# Bounds from the two-particle reduced Hamiltonian: 6 electrons in 5 orbitals of methanediol with its C–H6 bond stretched to 1.25 Å

Methanediol (CH₄O₂, SMILES OCO, with its heavy atoms numbered from the left), with its C–H6 bond stretched from 1.10 to 1.25 Å. Bond lengths in Å: C–O3 1.39. We keep 6 electrons in 5 localized RHF/def2-SVP orbitals, and freeze the other 20. Filled in the mean field: 1 = σ(C–O3), 2 = σ(C–H6), 3 = p(O3). Empty: 4 = σ*(C–H6), 5 = σ*(C–O3). Only the repulsion integrals that round to at least 20 millihartree in size are kept, and the mean field of the others is included in h.

H = Σ h_pq E_pq + ½ Σ (pq|rs) (E_pq E_rs − δ_qr E_ps), where E_pq = a†_p↑ a_q↑ + a†_p↓ a_q↓. It is defined by these rounded integrals, in units of 10 millihartree, with h_pq = h_qp and (pq|rs) = (qp|rs) = (rs|pq). Any others are zero.
h11 = −380, h22 = −260, h33 = −306, h44 = −196, h55 = −252, h12 = −9, h13 = 2, h14 = −2, h15 = 24, h23 = 9, h24 = −29, h25 = −13, h34 = −4, h45 = −9
(11|11) = 84, (11|22) = 38, (11|33) = 64, (11|44) = 40, (11|55) = 70, (22|22) = 66, (22|33) = 28, (22|44) = 60, (22|55) = 42, (33|33) = 75, (33|44) = 29, (33|55) = 54, (44|44) = 60, (44|55) = 44, (55|55) = 66
(13|13) = 6, (15|15) = 17, (24|24) = 16, (25|25) = 2, (35|35) = 2, (45|45) = 3
(11|15) = −9, (11|23) = −2, (11|24) = 10, (11|25) = 4, (11|34) = 2, (11|45) = 2, (22|13) = −2, (22|14) = 2, (22|15) = 8, (22|34) = −2, (33|14) = −2, (33|15) = −16, (33|24) = 5, (33|25) = 3, (33|34) = 5, (33|45) = 2, (44|14) = 2, (44|15) = 8, (44|34) = −2, (55|15) = −2, (55|24) = 12, (55|25) = 2
(13|35) = −3, (15|24) = 4, (15|34) = −3, (25|45) = 2

Proved bounds are rounded outwards, and the gaps between them come from the printed numbers. Means, estimates and other approximate numbers below are rounded one at a time, so a list of them can miss its exact total in the last digit, and one that shows as zero may just be small. The bounds and gains that are used to compare choices come from unrounded coefficients, so a proof with rounded ones can differ from them. Choices that are combined are tuned again together, so their gains do not simply add.

The aim is to bound the lowest energy E of 6 electrons from below, with a proof that diagonalizes only a two-particle matrix.

## A trial state

H is small enough to diagonalize numerically, so we use the ground state and its energy to choose a short trial state, allowing up to nine configurations and 36 determinants in all. For an upper bound, mix these configurations, where |22↑↓0⟩ means a†_1↑ a†_1↓ a†_2↑ a†_2↓ a†_3↑ a†_4↓ acting on the vacuum, and so on:
φ1 = |22200⟩
φ2 = |20220⟩
φ3 = |02202⟩
φ4 = |↑↑2↓↓⟩ − |↑↓2↑↓⟩ − |↓↑2↓↑⟩ + |↓↓2↑↑⟩
φ5 = |↑2↑↓↓⟩ − |↑2↓↑↓⟩ − |↓2↑↓↑⟩ + |↓2↓↑↑⟩
φ6 = |22↑↓0⟩ − |22↓↑0⟩
φ7 = |↑22↓0⟩ − |↓22↑0⟩
The determinant |22200⟩ has the energy −2·380 − 2·260 − 2·306 + 84 + 66 + 75 + 4·38 + 4·64 + 4·28 − 2·6 = −1159. By the Slater–Condon rules, the lower triangle of ⟨φi|H + 1159|φj⟩ is
φ1: 0
φ2: 16, 134
φ3: 17, 0, 218
φ4: 16, 16, 16, 802
φ5: −12, 0, −12, −28, 806
φ6: 2, 0, 0, 0, 98, 140
φ7: −4, 0, 0, 6, 0, 4, 208
Take ψ = 50 φ1 − 6 φ2 − 4 φ3 − φ4 + φ5 − φ6 + φ7. Then ⟨ψ|H + 1159|ψ⟩ = −9276 and ⟨ψ|ψ⟩ = 2564, so E ≤ −1159 − 9276/2564 ≤ −1162.61.

## Putting every pair in the lowest pair state

Each of N particles belongs to N − 1 pairs, so H is the sum over all pairs of M/(N − 1), where M = h(1) + h(2) + (N − 1) v(1, 2) is Coleman's reduced Hamiltonian for two particles, and v is the repulsion. If M's lowest eigenvalue is m, then M − m is a sum of projectors on pair states, each of which contributes the square of an operator that removes a pair. There are N(N − 1)/2 pairs, so E ≥ N m/2.

Write s12 for the singlet pair state of orbitals 1 and 2, t12 for their triplets, and so on. The diagonal of M is 2 h_pp + (N − 1)(pp|pp) for s_pp, and h_pp + h_qq + (N − 1)((pp|qq) ± (pq|pq)) for s_pq and t_pq. All eigenvalues below include the off-diagonal elements too, and were bounded in exact arithmetic.

With N = 6 electrons, the diagonal is
s11 −340, s12 −450, s13 −336, s14 −376, s15 −197, s22 −190, s23 −426, s24 −76, s25 −292, s33 −237, s34 −357, s35 −278, s44 −92, s45 −213, s55 −174
t12 −450, t13 −396, t14 −376, t15 −367, t23 −426, t24 −236, t25 −312, t34 −357, t35 −298, t45 −243
Its lowest singlet and triplet eigenvalues are at least −477.46 and −478.13, so E ≥ −3·478.13 = −1434.39.

The same can be done with the 4 holes. The completely filled state has the energy −653. Holes repel each other as electrons do, and their one-particle matrix is minus the Fock matrix of that state, h′_pq = −h_pq − Σ_r (2 (pq|rr) − (pr|rq)):
h′11 = −105, h′22 = −124, h′33 = −111, h′44 = −191, h′55 = −210, h′12 = 9, h′13 = 2, h′15 = −16, h′23 = −5, h′24 = −23, h′25 = −3, h′34 = 1, h′45 = 1

With N = 4 holes, the diagonal is
s11 42, s12 −115, s13 −6, s14 −176, s15 −54, s22 −50, s23 −151, s24 −87, s25 −202, s33 3, s34 −215, s35 −153, s44 −202, s45 −260, s55 −222
t12 −115, t13 −42, t14 −176, t15 −156, t23 −151, t24 −183, t25 −214, t34 −215, t35 −165, t45 −278
Its lowest singlet and triplet eigenvalues are at least −266.84 and −280.32, so E ≥ −653 − 2·280.32 = −1213.64.

Holes do better, so go on with holes. The bound is still about 51.0 below the upper bound.

## Limits on how the pairs can be distributed

From now on let s12 and t12 also stand for the mean numbers of hole pairs in those states, and n1 for the mean number of holes in orbital 1. Counting pairs gives 3 n1 = 2 s11 + Σ_q (s1q + t1q), over q ≠ 1. The bound lets all 6 pairs sit in one state, which fermions can't do. None of these quantities can be negative:
- 3 − Σ s, summed over all singlet states, which is half the excess of the total spin squared over its least value.
- 1 − n_p + s_pp, 2 − n_p − n_q + 2 s_pq and 6 − 3 n_p − 3 n_q + 2 t_pq, from squaring the operators that add a pair of holes (the D condition).
- n_p − 2 s_pp, n_p + s_pq − t_pq and 3 n_p − 3 s_pq − t_pq, from squaring the operators that flip a spin in p, or move a particle from p to q without or with a spin matrix (the G condition).
Subtracting any positive multiples of them from H only lowers it, and changes only the diagonal of M and a constant. Subtracting x s_pq or x t_pq lowers that element by 3x, and subtracting x n_p lowers each element by x for each of its particles in p.

Optimizing all 71 quantities together shows that they could raise the bound to about −1179.77 (computed, not proved), and we look for a short proof that comes close to that. We add a few quantities at a time, and stop when the rest would close little of the gap to the upper bound.

## Round 1

The bound so far would be reached by about these numbers of pairs, after sharing out any under 0.1 among the rest:
t45 = 6
They imply n ≈ (0.00, 0.00, 0.00, 2.00, 2.00), against (0.02, 0.03, 0.00, 1.97, 1.98) in ψ. By itself a quantity can help only if it is negative for these numbers, and it can be used most heavily if it is nearly zero in ψ. Each table has a selection of the quantities not yet subtracted. Of those that are clearly negative, it has up to seven that are most negative compared with their effect on M, and any with Σ s. Of those that are clearly positive, it has the one that is smallest in ψ. The last column is what each quantity would add alone, with the best multiples (computed, not proved).

| quantity | for these numbers | in ψ | gain |
| --- | --- | --- | --- |
| 3 − Σ s | 3.00 | 0.00 | 0.0 |
| 1 − n4 + s44 | −1.00 | 0.01 | 27.9 |
| 1 − n5 + s55 | −1.00 | 0.01 | 21.8 |
| 2 − n4 − n5 + 2 s45 | −2.00 | 0.00 | 4.7 |
| n4 + s45 − t45 | −4.00 | 0.01 | 9.3 |
| n5 + s45 − t45 | −4.00 | 0.03 | 9.2 |

Optimizing these together, and leaving out those that add little, leads us to subtract
17.1(1 − n4 + s44) + 8.4(1 − n5 + s55) + 2.2(n4 + s45 − t45)

This leaves the constant 25.5 to pay, and the diagonal of M becomes
s11 42, s12 −115, s13 −6, s14 −161.1, s15 −45.6, s22 −50, s23 −151, s24 −72.1, s25 −193.6, s33 3, s34 −200.1, s35 −144.6, s44 −223.5, s45 −243.3, s55 −230.4
t12 −115, t13 −42, t14 −161.1, t15 −147.6, t23 −151, t24 −168.1, t25 −205.6, t34 −200.1, t35 −156.6, t45 −248.1
Its lowest singlet and triplet eigenvalues are at least −251 and −250.9, so E ≥ −653 − 2·251 − 25.5 = −1180.5.

## Where the slack is

As we saw, all the quantities together give about −1179.77. They only change the diagonal of M. The full D, Q and G conditions, whose squares also mix different orbitals, would give about −1162.89 with the same limit on the spin (both computed, not proved).

The lower bound is at most 17.89 below the upper bound. Evaluating each nonnegative part in ψ shows where that slack lies.

| part | slack |
| --- | --- |
| 17.1(1 − n4 + s44) | 0.24 |
| 8.4(1 − n5 + s55) | 0.05 |
| 2.2(n4 + s45 − t45) | 0.03 |
| the pairs above the lowest eigenvalue of M | 17.56 |
| rounding of the total and of the rows above | 0.01 |

## Result

So −1180.50 ≤ E ≤ −1162.61 is proved for this Hamiltonian. The window is 17.89 wide (about 179 millihartree). Diagonalizing in floating point gives E ≈ −1162.85, which isn't part of the proof.

# The same method for 6 electrons in 5 orbitals of methanediol with its C–H6 bond stretched to 1.70 Å

Methanediol (CH₄O₂, SMILES OCO, with its heavy atoms numbered from the left), with its C–H6 bond stretched from 1.10 to 1.70 Å. Bond lengths in Å: C–O3 1.39. We keep 6 electrons in 5 localized RHF/def2-SVP orbitals, and freeze the other 20. Filled in the mean field: 1 = σ(C–O3), 2 = σ(C–H6), 3 = p(O3). Empty: 4 = σ*(C–H6), 5 = σ*(C–O3). Only the repulsion integrals that round to at least 20 millihartree in size are kept, and the mean field of the others is included in h.

H = Σ h_pq E_pq + ½ Σ (pq|rs) (E_pq E_rs − δ_qr E_ps), where E_pq = a†_p↑ a_q↑ + a†_p↓ a_q↓. It is defined by these rounded integrals, in units of 10 millihartree, with h_pq = h_qp and (pq|rs) = (qp|rs) = (rs|pq). Any others are zero.
h11 = −373, h22 = −219, h33 = −302, h44 = −197, h55 = −243, h12 = −6, h13 = −1, h14 = 3, h15 = 26, h23 = 10, h24 = −33, h25 = −11, h34 = −9, h45 = −11
(11|11) = 84, (11|22) = 33, (11|33) = 64, (11|44) = 38, (11|55) = 70, (22|22) = 53, (22|33) = 26, (22|44) = 51, (22|55) = 36, (33|33) = 74, (33|44) = 29, (33|55) = 54, (44|44) = 53, (44|55) = 42, (55|55) = 66
(13|13) = 6, (15|15) = 17, (24|24) = 16, (25|25) = 2, (34|34) = 2, (35|35) = 2, (45|45) = 3
(11|14) = −2, (11|15) = −9, (11|23) = −2, (11|24) = 11, (11|25) = 3, (11|34) = 3, (11|45) = 3, (22|14) = 2, (22|15) = 6, (22|34) = −3, (33|14) = −3, (33|15) = −16, (33|24) = 6, (33|25) = 2, (33|34) = 7, (33|45) = 3, (44|14) = 2, (44|15) = 7, (44|24) = 2, (44|34) = −3, (55|15) = −2, (55|23) = −2, (55|24) = 13, (55|34) = 2
(13|35) = −3, (14|15) = 2, (15|24) = 4, (15|34) = −4, (15|45) = −2, (23|24) = −2, (25|45) = 2

The aim is to bound the lowest energy E of 6 electrons from below, with a proof that diagonalizes only a two-particle matrix.

## A trial state

H is small enough to diagonalize numerically, so we use the ground state and its energy to choose a short trial state, allowing up to nine configurations and 36 determinants in all. For an upper bound, mix these configurations, where |2↑↓20⟩ means a†_1↑ a†_1↓ a†_2↑ a†_3↓ a†_4↑ a†_4↓ acting on the vacuum, and so on:
φ1 = |22200⟩
φ2 = |20220⟩
φ3 = |02202⟩
φ4 = |↑2↑↓↓⟩ − |↑2↓↑↓⟩ − |↓2↑↓↑⟩ + |↓2↓↑↑⟩
φ5 = |↑↑2↓↓⟩ − |↑↓2↑↓⟩ − |↓↑2↓↑⟩ + |↓↓2↑↑⟩
φ6 = |00222⟩
φ7 = |2↑↓20⟩ − |2↓↑20⟩
φ8 = |022↑↓⟩ − |022↓↑⟩
The determinant |22200⟩ has the energy −2·373 − 2·219 − 2·302 + 84 + 53 + 74 + 4·33 + 4·64 + 4·26 − 2·6 = −1097. By the Slater–Condon rules, the lower triangle of ⟨φi|H + 1097|φj⟩ is
φ1: 0
φ2: 16, 72
φ3: 17, 0, 218
φ4: −16, 0, −16, 726
φ5: 16, 16, 16, −24, 686
φ6: 0, 17, 16, 0, 16, 292
φ7: 0, 12, 0, −16, 16, 0, 162
φ8: 4, 0, −10, 2, 12, 0, 0, 418
Take ψ = 100 φ1 − 21 φ2 − 8 φ3 + 2 φ4 − 2 φ5 + 2 φ6 + 2 φ7 − φ8. Then ⟨ψ|H + 1097|ψ⟩ = −55306 and ⟨ψ|ψ⟩ = 10551, so E ≤ −1097 − 55306/10551 ≤ −1102.24.

## Putting every pair in the lowest pair state

All eigenvalues below include the off-diagonal elements too, and were bounded in exact arithmetic.

With N = 6 electrons, the diagonal is
s11 −326, s12 −427, s13 −325, s14 −380, s15 −181, s22 −173, s23 −391, s24 −81, s25 −272, s33 −234, s34 −344, s35 −265, s44 −129, s45 −215, s55 −156
t12 −427, t13 −385, t14 −380, t15 −351, t23 −391, t24 −241, t25 −292, t34 −364, t35 −285, t45 −245
Its lowest singlet and triplet eigenvalues are at least −450.27 and −451.31, so E ≥ −3·451.31 = −1353.93.

The same can be done with the 4 holes. The completely filled state has the energy −662. Holes repel each other as electrons do, and their one-particle matrix is minus the Fock matrix of that state, h′_pq = −h_pq − Σ_r (2 (pq|rr) − (pr|rq)):
h′11 = −98, h′22 = −108, h′33 = −108, h′44 = −155, h′55 = −203, h′12 = 6, h′13 = 1, h′14 = −3, h′15 = −12, h′23 = −2, h′24 = −27, h′25 = 1, h′34 = −1, h′45 = 1

With N = 4 holes, the diagonal is
s11 56, s12 −107, s13 4, s14 −139, s15 −40, s22 −57, s23 −138, s24 −62, s25 −197, s33 6, s34 −170, s35 −143, s44 −151, s45 −223, s55 −208
t12 −107, t13 −32, t14 −139, t15 −142, t23 −138, t24 −158, t25 −209, t34 −182, t35 −155, t45 −241
Its lowest singlet and triplet eigenvalues are at least −234.63 and −244.36, so E ≥ −662 − 2·244.36 = −1150.72.

Holes do better, so go on with holes. The bound is still about 48.5 below the upper bound.

## Limits on how the pairs can be distributed

From now on let s12 and t12 also stand for the mean numbers of hole pairs in those states, and n1 for the mean number of holes in orbital 1. Counting pairs gives 3 n1 = 2 s11 + Σ_q (s1q + t1q), over q ≠ 1. None of these quantities can be negative:
- 3 − Σ s, summed over all singlet states, which is half the excess of the total spin squared over its least value.
- 1 − n_p + s_pp, 2 − n_p − n_q + 2 s_pq and 6 − 3 n_p − 3 n_q + 2 t_pq, from squaring the operators that add a pair of holes (the D condition).
- n_p − 2 s_pp, n_p + s_pq − t_pq and 3 n_p − 3 s_pq − t_pq, from squaring the operators that flip a spin in p, or move a particle from p to q without or with a spin matrix (the G condition).
Subtracting x s_pq or x t_pq lowers that element by 3x, and subtracting x n_p lowers each element by x for each of its particles in p.

Optimizing all 71 quantities together shows that they could raise the bound to about −1122.86 (computed, not proved), and we look for a short proof that comes close to that.

## Round 1

The bound so far would be reached by about these numbers of pairs, after sharing out any under 0.1 among the rest:
t25 = 0.11, t45 = 5.89
They imply n ≈ (0.00, 0.04, 0.00, 1.96, 2.00), against (0.02, 0.09, 0.00, 1.91, 1.98) in ψ. The last column is what each quantity would add alone, with the best multiples (computed, not proved).

| quantity | for these numbers | in ψ | gain |
| --- | --- | --- | --- |
| 3 − Σ s | 3.00 | 0.00 | 0.0 |
| 1 − n4 + s44 | −0.96 | 0.04 | 19.7 |
| 1 − n5 + s55 | −1.00 | 0.01 | 11.4 |
| n2 + s25 − t25 | −0.07 | 0.00 | 0.3 |
| 2 − n4 − n5 + 2 s45 | −1.96 | 0.00 | 3.7 |
| n4 + s45 − t45 | −3.93 | 0.01 | 7.2 |
| n5 + s45 − t45 | −3.89 | 0.09 | 6.9 |

Optimizing these together, and leaving out those that add little, leads us to subtract
20(1 − n4 + s44) + 0.8(n4 + s45 − t45)

This leaves the constant 20 to pay, and the diagonal of M becomes
s11 56, s12 −107, s13 4, s14 −119.8, s15 −40, s22 −57, s23 −138, s24 −42.8, s25 −197, s33 6, s34 −150.8, s35 −143, s44 −172.6, s45 −206.2, s55 −208
t12 −107, t13 −32, t14 −119.8, t15 −142, t23 −138, t24 −138.8, t25 −209, t34 −162.8, t35 −155, t45 −219.4
Its lowest singlet and triplet eigenvalues are at least −224.11 and −224.09, so E ≥ −662 − 2·224.11 − 20 = −1130.22.

## Round 2

The bound so far would be reached by about these numbers of pairs, after sharing out any under 0.1 among the rest:
s25 = 0.69, s44 = 0.15, s45 = 1.02, s55 = 1.65, t25 = 0.3, t45 = 2.19
They imply n ≈ (0.00, 0.33, 0.00, 1.17, 2.50).

| quantity | for these numbers | in ψ | gain |
| --- | --- | --- | --- |
| 3 − Σ s | −0.51 | 0.00 | 0.6 |
| n5 − 2 s55 | −0.80 | 0.00 | 0.3 |
| 6 − 3 n1 − 3 n5 + 2 t15 | −1.50 | 0.00 | 2.7 |
| 6 − 3 n2 − 3 n5 + 2 t25 | −1.89 | 0.04 | 1.4 |
| n2 + s25 − t25 | 0.72 | 0.00 | 0.0 |
| 3 n2 − 3 s25 − t25 | −1.38 | 0.00 | 3.4 |
| 6 − 3 n3 − 3 n5 + 2 t35 | −1.50 | 0.05 | 2.3 |
| 3 n4 − 3 s45 − t45 | −1.74 | 0.04 | 5.6 |

Optimizing these together with the ones subtracted earlier, and leaving out those that add little, leads us to subtract, in all,
4.9(3 n2 − 3 s25 − t25) + 7.3(n4 + s45 − t45) + 5.1(3 n4 − 3 s45 − t45)

This leaves the constant 0 to pay, and the diagonal of M becomes
s11 56, s12 −121.7, s13 4, s14 −161.6, s15 −40, s22 −86.4, s23 −152.7, s24 −99.3, s25 −167.6, s33 6, s34 −192.6, s35 −143, s44 −196.2, s45 −221.6, s55 −208
t12 −121.7, t13 −32, t14 −161.6, t15 −142, t23 −152.7, t24 −195.3, t25 −209, t34 −204.6, t35 −155, t45 −226.4
Its lowest singlet and triplet eigenvalues are at least −230.8 and −230.8, so E ≥ −662 − 2·230.8 = −1123.6.

## Where the slack is

As we saw, all the quantities together give about −1122.86. They only change the diagonal of M. The full D, Q and G conditions, whose squares also mix different orbitals, would give about −1102.53 with the same limit on the spin (both computed, not proved).

The lower bound is at most 21.36 below the upper bound.

| part | slack |
| --- | --- |
| 4.9(3 n2 − 3 s25 − t25) | 0.02 |
| 7.3(n4 + s45 − t45) | 0.10 |
| 5.1(3 n4 − 3 s45 − t45) | 0.21 |
| the pairs above the lowest eigenvalue of M | 21.02 |
| rounding of the total and of the rows above | 0.01 |

## Result

So −1123.60 ≤ E ≤ −1102.24 is proved for this Hamiltonian. The window is 21.36 wide (about 214 millihartree). Diagonalizing in floating point gives E ≈ −1102.45, which isn't part of the proof.

# The same method for 6 electrons in 5 orbitals of methanediol with its C–H6 bond stretched to 2.40 Å

Methanediol (CH₄O₂, SMILES OCO, with its heavy atoms numbered from the left), with its C–H6 bond stretched from 1.10 to 2.40 Å. Bond lengths in Å: C–O3 1.39. We keep 6 electrons in 5 localized RHF/def2-SVP orbitals, and freeze the other 20. Filled in the mean field: 1 = σ(C–O3), 2 = σ(C–H6), 3 = p(O3). Empty: 4 = σ*(C–H6), 5 = σ*(C–O3). Only the repulsion integrals that round to at least 20 millihartree in size are kept, and the mean field of the others is included in h.

H = Σ h_pq E_pq + ½ Σ (pq|rs) (E_pq E_rs − δ_qr E_ps), where E_pq = a†_p↑ a_q↑ + a†_p↓ a_q↓. It is defined by these rounded integrals, in units of 10 millihartree, with h_pq = h_qp and (pq|rs) = (qp|rs) = (rs|pq). Any others are zero.
h11 = −364, h22 = −181, h33 = −297, h44 = −191, h55 = −235, h12 = −3, h13 = −1, h14 = 6, h15 = 28, h23 = 10, h24 = −37, h25 = −8, h34 = −13, h45 = −13
(11|11) = 84, (11|22) = 29, (11|33) = 64, (11|44) = 38, (11|55) = 70, (22|22) = 42, (22|33) = 23, (22|44) = 42, (22|55) = 30, (33|33) = 73, (33|44) = 30, (33|55) = 54, (44|44) = 46, (44|55) = 40, (55|55) = 66
(13|13) = 6, (14|14) = 2, (15|15) = 17, (24|24) = 16, (34|34) = 2, (35|35) = 3, (45|45) = 3
(11|14) = −3, (11|15) = −8, (11|23) = −2, (11|24) = 12, (11|25) = 2, (11|34) = 4, (11|45) = 4, (22|14) = 2, (22|15) = 4, (22|24) = −2, (22|34) = −3, (33|14) = −4, (33|15) = −15, (33|24) = 7, (33|25) = 2, (33|34) = 8, (33|45) = 4, (44|14) = 2, (44|15) = 6, (44|24) = 4, (44|34) = −3, (55|14) = −2, (55|15) = −2, (55|23) = −2, (55|24) = 14, (55|34) = 2, (55|45) = 2
(12|15) = 2, (13|35) = −3, (14|15) = 3, (15|24) = 4, (15|34) = −4, (15|45) = −2, (23|24) = −2, (25|45) = 2

The aim is to bound the lowest energy E of 6 electrons from below, with a proof that diagonalizes only a two-particle matrix.

## A trial state

H is small enough to diagonalize numerically, so we use the ground state and its energy to choose a short trial state, allowing up to nine configurations and 36 determinants in all. For an upper bound, mix these configurations, where |2↑2↓0⟩ means a†_1↑ a†_1↓ a†_2↑ a†_3↑ a†_3↓ a†_4↓ acting on the vacuum, and so on:
φ1 = |22200⟩
φ2 = |20220⟩
φ3 = |02202⟩
φ4 = |2↑2↓0⟩ − |2↓2↑0⟩
φ5 = |↑2↑↓↓⟩ − |↑2↓↑↓⟩ − |↓2↑↓↑⟩ + |↓2↓↑↑⟩
φ6 = |00222⟩
φ7 = |2↑↓20⟩ − |2↓↑20⟩
φ8 = |↑↑2↓↓⟩ − |↑↓2↑↓⟩ − |↓↑2↓↑⟩ + |↓↓2↑↑⟩
φ9 = |2↑20↓⟩ − |2↓20↑⟩
The determinant |22200⟩ has the energy −2·364 − 2·181 − 2·297 + 84 + 42 + 73 + 4·29 + 4·64 + 4·23 − 2·6 = −1033. By the Slater–Condon rules, the lower triangle of ⟨φi|H + 1033|φj⟩ is
φ1: 0
φ2: 16, 40
φ3: 17, 0, 210
φ4: −2, 10, 0, 68
φ5: −16, 0, −16, 0, 664
φ6: 0, 17, 16, 0, 0, 252
φ7: 0, 12, 0, −2, −16, 0, 104
φ8: 16, 16, 16, 12, −24, 16, 16, 606
φ9: −4, 0, −4, 0, 0, 0, 0, 2, 116
Take ψ = 50 φ1 − 18 φ2 − 4 φ3 + 4 φ4 + φ5 + φ6 + 2 φ7 − φ8 + φ9. Then ⟨ψ|H + 1033|ψ⟩ = −22962 and ⟨ψ|ψ⟩ = 2891, so E ≤ −1033 − 22962/2891 ≤ −1040.94.

## Putting every pair in the lowest pair state

All eigenvalues below include the off-diagonal elements too, and were bounded in exact arithmetic.

With N = 6 electrons, the diagonal is
s11 −308, s12 −400, s13 −311, s14 −355, s15 −164, s22 −152, s23 −363, s24 −82, s25 −266, s33 −229, s34 −328, s35 −247, s44 −152, s45 −211, s55 −140
t12 −400, t13 −371, t14 −375, t15 −334, t23 −363, t24 −242, t25 −266, t34 −348, t35 −277, t45 −241
Its lowest singlet and triplet eigenvalues are at least −421.8 and −424.22, so E ≥ −3·424.22 = −1272.66.

The same can be done with the 4 holes. The completely filled state has the energy −643. Holes repel each other as electrons do, and their one-particle matrix is minus the Fock matrix of that state, h′_pq = −h_pq − Σ_r (2 (pq|rr) − (pr|rq)):
h′11 = −97, h′22 = −93, h′33 = −107, h′44 = −132, h′55 = −196, h′12 = 3, h′13 = 1, h′14 = 1, h′15 = −11, h′23 = −2, h′24 = −29, h′25 = 2, h′45 = −2

With N = 4 holes, the diagonal is
s11 58, s12 −103, s13 6, s14 −109, s15 −32, s22 −60, s23 −131, s24 −51, s25 −199, s33 5, s34 −143, s35 −132, s44 −126, s45 −199, s55 −194
t12 −103, t13 −30, t14 −121, t15 −134, t23 −131, t24 −147, t25 −199, t34 −155, t35 −150, t45 −217
Its lowest singlet and triplet eigenvalues are at least −220.44 and −221.77, so E ≥ −643 − 2·221.77 = −1086.54.

Holes do better, so go on with holes. The bound is still about 45.6 below the upper bound.

## Limits on how the pairs can be distributed

From now on let s12 and t12 also stand for the mean numbers of hole pairs in those states, and n1 for the mean number of holes in orbital 1. Counting pairs gives 3 n1 = 2 s11 + Σ_q (s1q + t1q), over q ≠ 1. None of these quantities can be negative:
- 3 − Σ s, summed over all singlet states, which is half the excess of the total spin squared over its least value.
- 1 − n_p + s_pp, 2 − n_p − n_q + 2 s_pq and 6 − 3 n_p − 3 n_q + 2 t_pq, from squaring the operators that add a pair of holes (the D condition).
- n_p − 2 s_pp, n_p + s_pq − t_pq and 3 n_p − 3 s_pq − t_pq, from squaring the operators that flip a spin in p, or move a particle from p to q without or with a spin matrix (the G condition).
Subtracting x s_pq or x t_pq lowers that element by 3x, and subtracting x n_p lowers each element by x for each of its particles in p.

Optimizing all 71 quantities together shows that they could raise the bound to about −1065.73 (computed, not proved), and we look for a short proof that comes close to that.

## Round 1

The bound so far would be reached by about these numbers of pairs, after sharing out any under 0.1 among the rest:
t25 = 0.55, t45 = 5.45
They imply n ≈ (0.00, 0.18, 0.00, 1.82, 2.00), against (0.01, 0.24, 0.00, 1.76, 1.98) in ψ. The last column is what each quantity would add alone, with the best multiples (computed, not proved).

| quantity | for these numbers | in ψ | gain |
| --- | --- | --- | --- |
| 3 − Σ s | 3.00 | 0.00 | 0.0 |
| 1 − n4 + s44 | −0.82 | 0.12 | 2.6 |
| 1 − n5 + s55 | −1.00 | 0.01 | 7.0 |
| 2 − n2 − n5 + 2 s25 | −0.18 | 0.01 | 0.1 |
| n2 + s25 − t25 | −0.37 | 0.00 | 0.2 |
| 2 − n4 − n5 + 2 s45 | −1.82 | 0.00 | 0.7 |
| n4 + s45 − t45 | −3.63 | 0.01 | 1.2 |
| n5 + s45 − t45 | −3.45 | 0.24 | 1.1 |

Optimizing these together, and leaving out those that add little, leads us to subtract
4.1(3 − Σ s) + 7(1 − n4 + s44) + 7.7(1 − n5 + s55) + 2.9(n4 + s45 − t45)

This leaves the constant 27 to pay, and the diagonal of M becomes
s11 70.3, s12 −90.7, s13 18.3, s14 −92.6, s15 −12, s22 −47.7, s23 −118.7, s24 −34.6, s25 −179, s33 17.3, s34 −126.6, s35 −112, s44 −126.5, s45 −183.6, s55 −189.4
t12 −103, t13 −30, t14 −116.9, t15 −126.3, t23 −131, t24 −142.9, t25 −191.3, t34 −150.9, t35 −142.3, t45 −196.5
Its lowest singlet and triplet eigenvalues are at least −203.85 and −203.83, so E ≥ −643 − 2·203.85 − 27 = −1077.7.

## Round 2

The bound so far would be reached by about these numbers of pairs, after sharing out any under 0.1 among the rest:
s25 = 0.47, s45 = 1.03, s55 = 1.48, t25 = 0.9, t45 = 2.12
They imply n ≈ (0.00, 0.46, 0.00, 1.05, 2.49).

| quantity | for these numbers | in ψ | gain |
| --- | --- | --- | --- |
| 2 − n1 − n5 + 2 s15 | −0.49 | 0.01 | 10.1 |
| 6 − 3 n1 − 3 n5 + 2 t15 | −1.48 | 0.00 | 10.7 |
| 6 − 3 n2 − 3 n5 + 2 t25 | −1.05 | 0.04 | 3.0 |
| 3 n2 − 3 s25 − t25 | −0.94 | 0.00 | 3.5 |
| 2 − n3 − n5 + 2 s35 | −0.49 | 0.01 | 3.9 |
| 6 − 3 n3 − 3 n5 + 2 t35 | −1.48 | 0.04 | 9.6 |
| 2 − n4 − n5 + 2 s45 | 0.52 | 0.00 | 0.0 |
| 3 n4 − 3 s45 − t45 | −2.06 | 0.04 | 9.3 |

Optimizing these together with the ones subtracted earlier, and leaving out those that add little, leads us to subtract, in all,
1.4(6 − 3 n1 − 3 n5 + 2 t15) + 4.9(3 n2 − 3 s25 − t25) + 6.4(n4 + s45 − t45) + 5.1(3 n4 − 3 s45 − t45)

This leaves the constant 8.4 to pay, and the diagonal of M becomes
s11 66.4, s12 −113.5, s13 10.2, s14 −126.5, s15 −23.6, s22 −89.4, s23 −145.7, s24 −87.4, s25 −165.4, s33 5, s34 −164.7, s35 −127.8, s44 −169.4, s45 −189.8, s55 −185.6
t12 −113.5, t13 −25.8, t14 −138.5, t15 −134, t23 −145.7, t24 −183.4, t25 −194.8, t34 −176.7, t35 −145.8, t45 −200
Its lowest singlet and triplet eigenvalues are at least −207.55 and −207.49, so E ≥ −643 − 2·207.55 − 8.4 = −1066.5.

## Where the slack is

As we saw, all the quantities together give about −1065.73. They only change the diagonal of M. The full D, Q and G conditions, whose squares also mix different orbitals, would give about −1041.50 with the same limit on the spin (both computed, not proved).

The lower bound is at most 25.56 below the upper bound.

| part | slack |
| --- | --- |
| 1.4(6 − 3 n1 − 3 n5 + 2 t15) | 0.00 |
| 4.9(3 n2 − 3 s25 − t25) | 0.02 |
| 6.4(n4 + s45 − t45) | 0.08 |
| 5.1(3 n4 − 3 s45 − t45) | 0.20 |
| the pairs above the lowest eigenvalue of M | 25.25 |
| rounding of the total and of the rows above | 0.01 |

## Result

So −1066.50 ≤ E ≤ −1040.94 is proved for this Hamiltonian. The window is 25.56 wide (about 256 millihartree). Diagonalizing in floating point gives E ≈ −1041.39, which isn't part of the proof.